Handy–Bessis bounds for the potential −5x⁴ + x² on −1 < x < 1

A particle is held in −1 < x < 1 by hard walls, where ψ = 0. It has H = ½p² + V, with V = −5x⁴ + x² and ħ = m = 1. V has a local minimum of 0 at x = 0; local maxima of 0.0500 at x ≈ ±0.316. Bound the lowest level, E₀.

Bounds, including derived ones, are rounded outwards (lower ones down, upper ones up). Widths and widening factors come from the printed numbers.

The lowest state has no node, so μₜ = ∫xᵗψ dx are the moments of a positive measure. For a test function h, (H − E)h = R with
  R = −0.5h″ + (−5x⁴ + x² − E)h.
At E = E₀, ∫Rψ dx = −σh(−1) − σh(1), where σ = 0.5|ψ′| at x = 1. Taking h = xᵗ for even t gives
  −5μₜ₊₄ + μₜ₊₂ − Eμₜ − 0.5t(t − 1)μₜ₋₂ + 2σ = 0
With μ₀ = 1, in terms of E, μ₂ and μ₄,
  σ = 0.5E − 0.5μ₂ + 2.5μ₄
  μ₆ = −0.2 + 0.2E − 0.2μ₂ − 0.2Eμ₂ + 1.2μ₄
  μ₈ = −0.04 + 0.24E − 1.44μ₂ − 0.04Eμ₂ + 1.24μ₄ − 0.2Eμ₄
  μ₁₀ = −0.008 + 0.288E − 0.04E² − 0.488μ₂ + 0.032Eμ₂ + 0.04E²μ₂ − 1.752μ₄ − 0.28Eμ₄
  μ₁₂ = (699 − 534E − 35E² + 514μ₂ + 884Eμ₂ + 10E²μ₂ − 3794μ₄ − 190Eμ₄ + 25E²μ₄)/625

Their Hankel matrix must be positive, also when weighted by 1 − x². For instance,
  μ₂μ₆ − μ₄² = −0.2μ₂ + 0.2Eμ₂ − 0.2μ₂² − 0.2Eμ₂² + 1.2μ₂μ₄ − μ₄² ≥ 0
  μ₄μ₈ − μ₆² = −0.04 + 0.08E − 0.04E² − 0.08μ₂ + 0.08E²μ₂ + 0.44μ₄ − 0.24Eμ₄ − 0.04μ₂² − 0.08Eμ₂² − 0.04E²μ₂² − 0.96μ₂μ₄ + 0.44Eμ₂μ₄ − 0.2μ₄² − 0.2Eμ₄² ≥ 0
Where that fails, some h has R > 0 and is not negative at a wall, which the integral above forbids at E₀. At E = 0.9,
  h = −x² + 1.04
  h″ = −2
  R = 5x⁶ − 6.2x⁴ + 1.94x² + 0.064
R is positive for −1 < x < 1, with minimum 0.064 at x = 0. As h > 0 too, the local energy E + R/h exceeds E, and E₀ > 0.9 (Barta).
At E = 1.06,
  h = −x⁶ + 3x⁴ − 33x² + 31.03
  h″ = −30x⁴ + 36x² − 66
  R = 5x¹⁰ − 16x⁸ + 169.06x⁶ − 176.33x⁴ + 48.01x² + 0.1082
R is positive for −1 < x < 1, with minimum 0.086 at x ≈ ±0.745. Also h > 0, so E₀ > 1.06.
At E = 1.3,
  h = −x⁴ + 5.6x² − 4.58
  h″ = −12x² + 11.2
  R = 5x⁸ − 29x⁶ + 29.8x⁴ − 5.86x² + 0.354
R is positive for −1 < x < 1, with minimum 0.031 at x ≈ ±0.344. Here h(1) = 0.02, and h changes sign just inside the walls. Kept only where h < 0, so that hR < 0, the test function is a trial state of energy below E, so E₀ < 1.3.
At E = 1.155,
  h = −x⁸ + 2.25x⁶ − 2.09x⁴ + 6.4x² − 5.5596
  h″ = −56x⁶ + 67.5x⁴ − 25.08x² + 12.8
  R = 5x¹² − 12.25x¹⁰ + 13.855x⁸ − 8.68875x⁶ + 2.86195x⁴ − 0.4116x² + 0.021338
R is positive for −1 < x < 1, with minimum 6.3×10⁻⁴ at x ≈ ±0.363. Here h(1) = 0.0004, and h changes sign just inside the walls, so E₀ < 1.155.
The table has the best bounds found as more moments are used, each with an exactly checked h. Diagonalization guides the search for E. The interval's width is relative to the first excitation energy, E₁ − E₀ ≈ 3.48.

moments up to | largest parity block | E₀ | width | seconds
x⁴ | 2 | ≥ −4.1 | — | 0.04
x⁶ | 2 | ≥ 0.99 | — | 0.05
x⁸ | 3 | [1.04, 1.28] | 0.069 | 0.06
x¹⁰ | 3 | [1.08, 1.28] | 0.057 | 0.06
x¹² | 4 | [1.1494, 1.1542] | 0.0014 | 0.07
x¹⁴ | 4 | [1.15228, 1.15274] | 1.3×10⁻⁴ | 0.07
x¹⁶ | 5 | [1.15228, 1.15272] | 1.3×10⁻⁴ | 0.07
x²⁰ | 6 | [1.15254086, 1.15254130] | 1.3×10⁻⁷ | 0.1

With moments up to x⁸: leaving out the matrix weighted by 1 − x² widens the interval to [0.99, 1.44], by a factor of 1.9.

E₀ is concave in the coefficient of x⁴ in V, with slope ⟨x⁴⟩. The same method gives E₀ ≥ 1.1065648 at −6 and E₀ ≥ 1.1970665 at −4. The chords to E₀ ≤ 1.15254130 at −5 put ⟨x⁴⟩ in [0.0445, 0.0460], and diagonalization gives 0.0452.

Let E* be the lowest level for odd states. With test functions x h,
  R = −0.5h″ − x⁻¹h′ + (−5x⁴ + x² − E)h
  −5μₜ₊₄ + μₜ₊₂ − Eμₜ − 0.5t(t + 1)μₜ₋₂ + 2σ = 0
  σ = 0.5E − 0.5μ₂ + 2.5μ₄
  μ₆ = −0.6 + 0.2E − 0.2μ₂ − 0.2Eμ₂ + 1.2μ₄
  μ₈ = −0.12 + 0.24E − 2.24μ₂ − 0.04Eμ₂ + 1.24μ₄ − 0.2Eμ₄
At E = 4.4,
  h = −x⁶ + 7x⁴ − 18.5x² + 12.53
  h′ = −6x⁵ + 28x³ − 37x
  h″ = −30x⁴ + 84x² − 37
  R = 5x¹⁰ − 36x⁸ + 103.9x⁶ − 90.95x⁴ + 23.93x² + 0.368
R is positive for −1 < x < 1, with minimum 0.14 at x ≈ ±0.784. Also h > 0, so E* > 4.4.
At E = 4.84,
  h = −x⁴ + 3.2x² − 2.197
  h′ = −4x³ + 6.4x
  h″ = −12x² + 6.4
  R = 5x⁸ − 17x⁶ + 19.025x⁴ − 7.685x² + 1.03348
R is positive for −1 < x < 1, with minimum 0.018 at x ≈ ±0.572. Here h(1) = 0.003, and h changes sign just inside the walls, so E* < 4.84.
Moments up to x²⁰ put E* in [4.6334986, 4.6335002], and E* − E₀ in [3.48095730, 3.48095934].